Two-sided Dirac bounds for a muon bound to a Gaussian W nucleus

In the continuum in three dimensions (ħ = c = 1, unit mass), the radial Dirac equations are G′ + κG/r = (1 + E − V)F and F′ − κF/r = (1 − E + V)G, with V = −0.54 erf(0.43r)/r. This models a fixed nucleus with Z = 74, with rounded parameters and no other forces, and mc² is taken as 105.7 MeV. Bound the lowest level above −1 for κ = −3 (3d5/2), κ = 2 (3d3/2) and κ = −4 (4f7/2). Errors are relative to the binding energy 1 − E.

Bounds are rounded outwards (lower ones down, upper ones up). Errors come from the printed numbers.

Eliminating F shows that Q = ∫[(G′ + κG/r)²/(1 + E − V) + (1 − E + V)G²] dr vanishes on an eigenfunction. Its denominator is positive for E > −1, as V ≤ 0. Completing the square with any guess y(r) for −F/G gives Q ≥ ∫(1 + y²)(L − E)G² dr, where L = V + (1 − y² + y′ − 2κy/r)/(1 + y²). So E ≥ inf L. Since Q falls as E rises, any G with Q < 0 at a trial energy under 1 puts a level below it (Talman's minimax). Averages are taken in G². From a simple start, and with coefficients from convex optimization, each step adds the term that does best and can be rounded and proved in interval arithmetic, with near ties going to the shorter formula. A few of the others, picked by rank, are compared with it, using unrounded and uncertified optima. The tables give L at a few radii, the lower bound's error, and the time to round and prove it. Errors are measured from the middle of a validated node count's interval.

Take κ = −3 (3d5/2). As V ≥ −0.54/r, E ≥ √(1 − (0.54/3)²) ≥ 0.9836666 (0.060%).
1. With y = 0.09074, y′ + 6y/r = 0.54444/r and L ≥ 0.983666, tightest at r ≈ 8.3.
A node count gives 0.983676323 < E < 0.983676324.
step | L(6) | L(12) | L(18) | L(27) | L(40) | error | time
1 | 0.983690 | 0.983666 | 0.983667 | 0.983667 | 0.983667 | 0.063% | 20 ms
G = r³ e^(−0.18r) has ⟨V⟩ ≈ −0.032391411 and ⟨0.18²/(1.9836803 − V)⟩ ≈ 0.016071665, whose sum is below −0.0163197, so E ≤ 0.9836803 (0.024%). G = r^2.96 e^(−0.18r) has ⟨V⟩ ≈ −0.0328279243 and ⟨(0.04/r + 0.18)²/(1.9836767 − V)⟩ ≈ 0.0165046228, whose sum is below −0.0163233, so E ≤ 0.9836767 (0.0023%). The Schrödinger equation gives about 0.983808, rest mass included, which these bounds exclude even without the node count.

Take κ = 2 (3d3/2).
1. With y = −2.227/r + 0.08, y′ − 4y/r = 11.135/r² − 0.32/r and L ≥ 0.98268, tightest at r ≈ 16.
2. Adding 1/(1 + r) removes 98% of the error. That gain would be 99.6% as large with r/(2 + r). With y = −1.59/r + 0.0915 − 0.921/(1 + r), y′ − 4y/r = 7.95/r² − 0.366/r + 0.921(4 + 5r)/(r(1 + r)²) and L ≥ 0.983393, tightest at r ≈ 17 and ∞.
3. Adding e^(−r) removes 71% of the error. That gain would be 45% as large with r e^(−0.5r). With y = −1.622/r + 0.091467 − 0.8884/(1 + r) − 0.3e^(−r), y′ − 4y/r = 8.11/r² − 0.365868/r + 0.8884(4 + 5r)/(r(1 + r)²) + 0.3(4 + r)e^(−r)/r and L ≥ 0.9834059, tightest at r ≈ 16 and ∞.
A node count gives 0.983411055 < E < 0.983411056.
step | L(6) | L(11) | L(18) | L(26) | L(40) | error | time
1 | 0.98969 | 0.98337 | 0.98274 | 0.98333 | 0.98428 | 4.4% | 60 ms
2 | 0.983401 | 0.983403 | 0.983394 | 0.983397 | 0.983400 | 0.11% | 0.2 s
3 | 0.9834864 | 0.9834077 | 0.9834061 | 0.9834075 | 0.9834090 | 0.031% | 0.3 s
G = r³ e^(−0.19r) has ⟨V⟩ ≈ −0.034188230 and ⟨(5/r − 0.19)²/(1.9834189 − V)⟩ ≈ 0.017607090, whose sum is below −0.0165811, so E ≤ 0.9834189 (0.047%). G = r^2.92 e^(−0.182r) has ⟨V⟩ ≈ −0.0336453496 and ⟨(4.92/r − 0.182)²/(1.9834116 − V)⟩ ≈ 0.0170568878, whose sum is below −0.0165884, so E ≤ 0.9834116 (0.0033%).

Take κ = −4 (4f7/2). As V ≥ −0.54/r, E ≥ √(1 − (0.54/4)²) ≥ 0.990845598 (0.00030%).
1. With y = 0.0678104, y′ + 8y/r = 0.5424832/r and L ≥ 0.990845593, tightest at r = ∞.
A node count gives 0.9908456257 < E < 0.9908456259.
step | L(10) | L(22) | L(32) | L(44) | L(60) | error | time
1 | 0.990845608 | 0.990845600 | 0.990845598 | 0.990845597 | 0.990845596 | 0.00036% | 10 ms
G = r⁴ e^(−0.14r) has ⟨V⟩ ≈ −0.018899968 and ⟨0.14²/(1.9908526 − V)⟩ ≈ 0.009752567, whose sum is below −0.0091474, so E ≤ 0.9908526 (0.076%). G = r^3.96 e^(−0.135r) has ⟨V⟩ ≈ −0.01840906283 and ⟨(0.04/r + 0.135)²/(1.99084564 − V)⟩ ≈ 0.00925469687, whose sum is below −0.00915436, so E ≤ 0.99084564 (0.00016%).

Without the node counts, the best bounds above put E(2) − E(−3) between −0.0287 and −0.0269 MeV, which fixes the sign of this spin–orbit splitting, and E(−4) − E(2) between 0.78577 and 0.78639 MeV.